Relaxation of a shock in a biased exclusion process with up to 2 particles a site

A particle hops from a site with a to a neighbour with b at rate u(a)v(b) times 2/3 to the right and 1/3 to the left, where u(1…2) = 2, 1 and v(0…1) = 2, 3. Detailed balance makes minus the generator similar to a symmetric H = Σhᵢ on the infinite chain. Bound Δ, the infimum of its positive spectrum over finite changes to the empty chain, the full chain and the kink that is empty on the left and full on the right.

All bounds are rounded outwards (lower ones down, upper ones up). The percentage width comes from the printed bounds, as does the percentage after “more than”, which is rounded up.

By occupations, minus the generator has these nonzero blocks on one bond:
01 10: [[4,−4], [−8,8]]/3, eigenvalues 0, 4
02 11 20: [[2,−2,0], [−12,18,−6], [0,−4,4]]/3, characteristic polynomial x(9x² − 72x + 68), eigenvalues 0, (12 − 2√19)/3, (12 + 2√19)/3
12 21: [[1,−1], [−2,2]], eigenvalues 0, 3
The largest eigenvalue of any block is at most 7. The slowest blocks on two bonds are
002 011 020 101 110 200: [[2,−2,0,0,0,0], [−12,22,−6,−4,0,0], [0,−4,6,0,−2,0], [0,−8,0,12,−4,0], [0,0,−12,−8,26,−6], [0,0,0,0,−4,4]]/3, characteristic polynomial x(81x⁵ − 1944x⁴ + 15768x³ − 50544x² + 62864x − 24640), eigenvalues 0, 0.738, 1.49, 3.28, 8.20, …
012 021 102 111 120 201 210: [[7,−3,−4,0,0,0,0], [−6,8,0,−2,0,0,0], [−8,0,10,−2,0,0,0], [0,−12,−12,36,−6,−6,0], [0,0,0,−4,7,0,−3], [0,0,0,−4,0,8,−4], [0,0,0,0,−6,−8,14]]/3, eigenvalues 0, 0.762, 2.46, 2.88, 4.76, …
022 112 121 202 211 220: [[2,−2,0,0,0,0], [−12,21,−3,−6,0,0], [0,−6,9,0,−3,0], [0,−4,0,6,−2,0], [0,0,−6,−12,24,−6], [0,0,0,0,−4,4]]/3, characteristic polynomial x(27x⁵ − 594x⁴ + 4407x³ − 12882x² + 14956x − 5544), eigenvalues 0, 0.705, 1.48, 2.71, 7.75, …

Upper bounds. A lone particle or hole has the band w(1 − (2√2/3)cos k), with w = 4 or 3, so Δ ≤ 0.171573. A kink's sector has exactly one zero mode, so by min–max the second level of any truncation is at least Δ. The configurations …0022…, …001122…, …0010122…, …002022…, …0012122… give [[2,−2,0,0,0], [−12,25,−4,−6,−3], [0,−8,19,0,0], [0,−4,0,8,0], [0,−6,0,0,16]]/3, whose lowest level is about 0.225 and whose second is at most 2.25. A droplet, a few particles in the empty chain or holes in the full one, has no zero mode, so its first level counts. It is taken up to translation, at k = 0. Keeping more and more configurations:
sector of | configurations kept | Δ ≤ | seconds, including any abandoned larger truncations
…0022… | 5, 19, 147 | 2.25, 1.10, 0.493 | 0.7
…00122… | 6, 22, 164 | 2.42, 1.22, 0.580 | 0.7
…00200… | 3, 5, 9, 15, 31 | 0.579, 0.426, 0.364, 0.352, 0.350 | 0.04
…002100… | 8, 19, 53, 134, 526 | 1.08, 0.655, 0.518, 0.492, 0.488 | 1
…22022… | 3, 5, 9, 15, 31 | 0.490, 0.360, 0.306, 0.294, 0.291 | 0.04
…220122… | 8, 19, 53, 134, 526 | 0.855, 0.550, 0.438, 0.413, 0.409 | 0.7

Lower bounds. Let εₘ be the least nonzero level of m consecutive terms with open ends. Terms more than 1 apart commute, so their products are ≥ 0, and ‖h‖ ≤ 7. Squaring the block and adding its translates, as Knabe did, then gives Δ ≥ (mεₘ − 7)/(m − 1), which no length below makes positive. More flexibly, a semidefinite program makes Σᵢⱼhᵢhⱼ/(m − |i − j|) − γΣhᵢ/m + Y⊗1 − 1⊗Y ≥ 0 on the block, where Y acts on the excited states of m − 1 terms, within each class of strings that they connect. Over all translates Y cancels and only distant products are missing, so H² ≥ γH and Δ ≥ γ.
m | largest matrix | εₘ ≥ | particles in it | unknowns in Y | γ | seconds
2 | 7 | 0.7051 | 4 | 5 | fails (≈ −0.15) | 0.01
3 | 19 | 0.5128 | 4 | 57 | 0.133 | 0.04
4 | 51 | 0.4087 | 6 | 513 | 0.1702 | 0.3
5 | 141 | 0.3510 | 8 | 4355 | 0.171572 | 16
6 | 393 | 0.3113 | 8 | – | not run | 0.3

What mattered at m = 4. Each version of that inequality is limited by a worst block state (uncertified), whose products at distance 0, 1, … add up to about the best γ, in units of its energy. With Y = 0 it has 11, 32, 38, 19% of its energy on successive terms, whereas Y forces equal shares.
version | % of its energy in the leading parts of h, by particles n on the bond | products by distance | γ
Y = 0 | n = 2: 52, n = 1: 48 | 2.698, −2.893, 0.0004, ≈0 | none
no products beyond distance 1 | n = 2: 83, n = 1: 10, n = 3: 7 | 1.6532, −1.5998 | 0.0534
full | n = 3: 68, n = 2: 22, n = 1: 10 | 2.734, −2.577, 0.013, 0.001 | 0.1702

So 0.171572 ≤ Δ ≤ 0.171573, a width of under 0.001% of the upper bound. No kink or droplet has a positive level more than 0.00059% below the lower of the lone particle's and hole's bands.